Testing nine moments of four fermion modes

The c are fermion operators, and n = c†c. Does any state have these means?
  (a) ⟨n₁⟩ = 0.55, ⟨n₂⟩ = 0.25, ⟨n₄⟩ = 0.8, ⟨n₁n₃⟩ = 0, ⟨n₂n₄⟩ = 0.25, ⟨c†₁c₃⟩ = 0.15, ⟨c†₂c₄⟩ = 0.25, ⟨n₂c†₁c₃⟩ = −0.25, ⟨c†₁c†₂c₄c₃⟩ = 0.05
  (b) ⟨n₁⟩ = 0.55, ⟨n₂⟩ = 0.5, ⟨n₄⟩ = 0.45, ⟨n₁n₃⟩ = 0.05, ⟨n₂n₄⟩ = 0.2, ⟨c†₁c₃⟩ = 0.05, ⟨c†₂c₄⟩ = 0.05, ⟨n₂c†₁c₃⟩ = 0.25, ⟨c†₁c†₂c₄c₃⟩ = −0.3
  (c) ⟨n₁⟩ = 0.5, ⟨n₂⟩ = 0.7, ⟨n₄⟩ = 0.5, ⟨n₁n₃⟩ = 0.45, ⟨n₂n₄⟩ = 0.45, ⟨c†₁c₃⟩ = 0.2, ⟨c†₂c₄⟩ = −0.1, ⟨n₂c†₁c₃⟩ = 0, ⟨c†₁c†₂c₄c₃⟩ = 0
  (d) ⟨n₁⟩ = 0.65, ⟨n₂⟩ = 0.5, ⟨n₄⟩ = 0.8, ⟨n₁n₃⟩ = 0.35, ⟨n₂n₄⟩ = 0.05, ⟨c†₁c₃⟩ = 0.5, ⟨c†₂c₄⟩ = −0.05, ⟨n₂c†₁c₃⟩ = 0.1, ⟨c†₁c†₂c₄c₃⟩ = −0.2

(a) For A = x₁ + x₂·n₂ + x₃·c†₂c₄ + x₄·c†₃c₁ with real x, every state has ⟨A†A⟩ = xᵀMx ≥ 0 (the G condition). Here Mᵢⱼ is the real part of ⟨Oᵢ†Oⱼ⟩, for the operators O in A. The given means are real, so the adjoint of each operator has the same mean:
  M₁₁ = 1; M₁₂ = ⟨n₂⟩; M₁₃ = ⟨c†₂c₄⟩; M₁₄ = ⟨c†₁c₃⟩
  M₂₂ = ⟨n₂⟩; M₂₃ = ⟨c†₂c₄⟩; M₂₄ = ⟨n₂c†₁c₃⟩
  M₃₃ = ⟨n₄⟩ − ⟨n₂n₄⟩; M₃₄ = ⟨c†₁c†₂c₄c₃⟩
  M₄₄ = ⟨n₁⟩ − ⟨n₁n₃⟩
With the given numbers, M = [[1, 0.25, 0.25, 0.15], [0.25, 0.25, 0.25, −0.25], [0.25, 0.25, 0.55, 0.05], [0.15, −0.25, 0.05, 0.55]]. No principal 2 × 2 minor is negative. Completing squares,
  20xᵀMx = 5(x₁ + x₂ + x₃ − x₄)² + 6(x₃ + x₄)² + (1/15)(15x₁ + 8x₄)² − (64/15)x₄².

The squared forms are independent, so a negative coefficient makes xᵀMx negative for some x, and no state has these means. For example, A = 1 − 3n₂ + c†₂c₄ − 2c†₃c₁ demands 1 + 4⟨n₁⟩ + 3⟨n₂⟩ + ⟨n₄⟩ − 4⟨c†₁c₃⟩ − 4⟨c†₂c₄⟩ − 4⟨n₁n₃⟩ − ⟨n₂n₄⟩ + 12⟨n₂c†₁c₃⟩ − 4⟨c†₁c†₂c₄c₃⟩ ≥ 0, but 1 + 4·0.55 + 3·0.25 + 0.8 − 4·0.15 − 4·0.25 − 0.25 + 12·(−0.25) − 4·0.05 = −0.3.

(b) With the given numbers, M = [[1, 0.5, 0.05, 0.05], [0.5, 0.5, 0.05, 0.25], [0.05, 0.05, 0.25, −0.3], [0.05, 0.25, −0.3, 0.5]]. Completing squares,
  20xᵀMx = (1/5)(x₁ + x₂ + 5x₃ − 6x₄)² + (1/70)(11x₁ + 31x₂ + 14x₄)² + (23/154)(11x₁ + 3x₂)² − (58/11)x₂².

No state has these means: A = 1 − 2n₂ + 2c†₂c₄ + 2c†₃c₁ demands 1 + 4⟨n₁⟩ + 4⟨n₄⟩ + 4⟨c†₁c₃⟩ − 4⟨c†₂c₄⟩ − 4⟨n₁n₃⟩ − 4⟨n₂n₄⟩ − 8⟨n₂c†₁c₃⟩ + 8⟨c†₁c†₂c₄c₃⟩ ≥ 0, but 1 + 4·0.55 + 4·0.45 + 4·0.05 − 4·0.05 − 4·0.05 − 4·0.2 − 8·0.25 + 8·(−0.3) = −0.4.

(c) With the given numbers, M = [[1, 0.7, −0.1, 0.2], [0.7, 0.7, −0.1, 0], [−0.1, −0.1, 0.05, 0], [0.2, 0, 0, 0.05]]. Completing squares,
  20xᵀMx = (4x₁ + x₄)² + (−2x₁ − 2x₂ + x₃)² + 10(x₁ + x₂)² − 10x₁².

No state has these means: A = 1 − n₂ − 2c†₃c₁ demands 1 + 4⟨n₁⟩ − ⟨n₂⟩ − 4⟨c†₁c₃⟩ − 4⟨n₁n₃⟩ + 4⟨n₂c†₁c₃⟩ ≥ 0, but 1 + 4·0.5 − 0.7 − 4·0.2 − 4·0.45 = −0.3.

(d) With the given numbers, M = [[1, 0.5, −0.05, 0.5], [0.5, 0.5, −0.05, 0.1], [−0.05, −0.05, 0.75, −0.2], [0.5, 0.1, −0.2, 0.3]]. Completing squares,
  20xᵀMx = (2/3)(5x₁ + x₂ − 2x₃ + 3x₄)² + (1/30)(10x₁ + 20x₂ + 17x₃)² + (1/270)(−110x₂ + 27x₃)² − (1318/27)x₂².

No state has these means: A = 2 − n₂ − c†₂c₄ − 3c†₃c₁ demands 4 + 9⟨n₁⟩ − 3⟨n₂⟩ + ⟨n₄⟩ − 12⟨c†₁c₃⟩ − 2⟨c†₂c₄⟩ − 9⟨n₁n₃⟩ − ⟨n₂n₄⟩ + 6⟨n₂c†₁c₃⟩ + 6⟨c†₁c†₂c₄c₃⟩ ≥ 0, but 4 + 9·0.65 − 3·0.5 + 0.8 − 12·0.5 − 2·(−0.05) − 9·0.35 − 0.05 + 6·0.1 + 6·(−0.2) = −0.55.